Heat-bath dynamics of the Lifson–Roig helix–coil model

Each residue of an infinite chain is coil (c) or helical (h). A configuration's weight has a factor 1/10 for each h that is next to a c. At rate 1 each site is redrawn given all the others. Bound the generator's gap Δ in equilibrium.

All bounds are rounded outwards (lower ones down, upper ones up), and net rates are rounded down. The percentage width comes from the printed bounds, as does the percentage after “at least”, which is rounded down.

Minus the generator is H = Σhᵢ, with projectors hᵢ = 1 − (conditional average over site i). In each context, with a dot for that site, the odds of c:h are
10:1 in cc·cc cc·ch cc·hc ch·cc ch·ch hc·cc hc·ch hc·hc
1:1 in cc·hh ch·hc hc·hh hh·cc hh·ch
1:10 in ch·hh hh·hc
1:100 in hh·hh

Path coupling gives Δ ≥ κ if a one-site difference between two copies always heals faster, by κ, than it spreads. It spreads to a neighbour at the difference of that neighbour's two flip rates. The worst contexts, one for each net rate:
context | healing rate | spreading rates at offsets −2,−1,1,2 | net
ccch·hhhc | 1 | 9/22, 9/22, 99/202, 9/22 | −0.718
cchh·hhhh | 1 | 9/22, 9/11, 99/202, 90/1111 | −0.799
ccch·hhcc | 1 | 9/22, 9/22, 9/11, 9/22 | −23/22
cchh·hhhc | 1 | 9/22, 9/11, 99/202, 9/22 | −1.13
cchh·hhcc | 1 | 9/22, 9/11, 9/11, 9/22 | −16/11
So it fails.

H² is H plus anticommutators, and only nearby ones can be negative. They obey {hᵢ,hⱼ} ≥ −c(hᵢ + hⱼ), with c the largest canonical correlation below 1 between the two sites, given the rest. The leading cases at each distance, one for each nonzero value:
context | joint weights | c²
cc··hc | [[10,1], [1,1]] | 9²/(11·2·11·2) = 81/484
ch··hc | [[10,1], [1,10]] | 99²/(11·11·11·11) = 81/121
ch··hh | [[10,10], [1,100]] | 990²/(20·101·11·110) = 81/202
hh··hh | [[1,1], [1,100]] | 99²/(2·101·2·101) = 0.240
cc·h·cc | [[10,1], [1,1]] | 9²/(11·2·11·2) = 81/484
cc·h·hh | [[10,100], [1,100]] | 900²/(110·101·11·200) = 0.0331
hh·h·hh | [[1,10], [10,1000]] | 900²/(11·1010·11·1010) = 0.00656
So c ≤ 9/11 and 9/22 at distances 1 and 2: H² ≥ (1 − 2Σc)H has coefficient −16/11 and fails.

The transfer matrix on cc, ch, hc, hh is [[10,10,0,0], [0,0,1,1], [10,10,0,0], [0,0,1,10]]/10. From x(100x³ − 200x² + 90x + 9) = 0 its top eigenvalue is 1.147, with left vector (1, 1, 0.1467, 0.6818) and right (1, 0.1467, 1, 0.6818). Unrounded, these give P(ccc) = 0.49601, P(cch) = 0.07275, P(chc) = 0.04960, P(chh) = 0.03382, P(hcc) = 0.07275, P(hch) = 0.01067, P(hhc) = 0.03382, P(hhh) = 0.23058.

Upper bounds. A test function Σₓe^(ikx)uₓ gives Δ ≤ f/S, its Dirichlet form over its variance, per site. Below, [w] is 1 where the string w occurs and 0 elsewhere. For u = [hh] at k = 0, f sums probability × rate × |change|² over one direction of each move that contributes: c(h→c)hc 0.004326 × 10/11 × 1; c(h→c)hh 0.02949 × 1/2 × 1; ch(h→c)c 0.004326 × 10/11 × 1; ch(h→c)hc 0.003772 × 1/2 × 4; ch(h→c)hh 0.02572 × 1/11 × 4; hh(h→c)c 0.02949 × 1/2 × 1; hh(h→c)hc 0.02572 × 1/11 × 4; hh(h→c)hh 0.1754 × 1/101 × 4. S is the Fourier sum of the covariances at all distances, and both come from unrounded values. The best few distinct bounds from each length of string, with k the best multiple of π/2 or π/3 for each u:
u | mean | covariance at distance 0, 1, … | k | S | f | Δ ≤
[c] | 0.652 | 0.227, 0.143, 0.120 | 0 | 1.827 | 0.09075 | 0.0497
[cc] | 0.569 | 0.245, 0.173, 0.109 | 0 | 1.81 | 0.218 | 0.121
[hh] | 0.264 | 0.194, 0.161, 0.131 | 0 | 1.951 | 0.07055 | 0.0362
[ccc] | 0.496 | 0.250, 0.187, 0.131 | 0 | 1.81 | 0.382 | 0.212
[hhh] | 0.231 | 0.177, 0.148, 0.122 | 0 | 1.809 | 0.06571 | 0.0364
[hhhh] | 0.201 | 0.161, 0.135, 0.112, 0.0929 | 0 | 1.672 | 0.06736 | 0.0403
Optimizing u on 3, 4, 5, 7, 9 sites (4, 8, 16, 64, 256 parameters, 0.4 s) gives Δ ≤ 0.0314, 0.0308, 0.0306, 0.0304, 0.0302 at k = 0.

Lower bounds. Let εₘ be the least nonzero level of m consecutive terms with the worst fixed boundary. Terms more than 2 apart commute, so their products are ≥ 0, and ‖h‖ ≤ 1. Squaring the block and adding its translates, as Knabe did, then gives Δ ≥ (mεₘ − 2²)/(m − 2), which no length below makes positive. A semidefinite program also finds a γ for which H² − γH splits into positive m-term pieces and positive distant products, so Δ ≥ γ.
m | largest matrix | εₘ ≥ | that boundary | unknowns in the program | γ | seconds
3 | 8 | 0.1406 | ch…hc | 96 | 0.00644 | 0.07
4 | 16 | 0.1015 | ch…hc | 448 | 0.0185 | 0.1
5 | 32 | 0.0826 | ch…hc | 1920 | 0.0209 | 2
6 | 64 | 0.0708 | ch…hc | 7936 | 0.0224 | 82
7 | 128 | 0.0628 | ch…hc | – | not run | 0.09
8 | 256 | 0.0571 | ch…hc | – | not run | 0.4

So 0.0224 ≤ Δ ≤ 0.0302, a width of 26% of the upper bound. The level ε₈ exceeds Δ by at least 89%.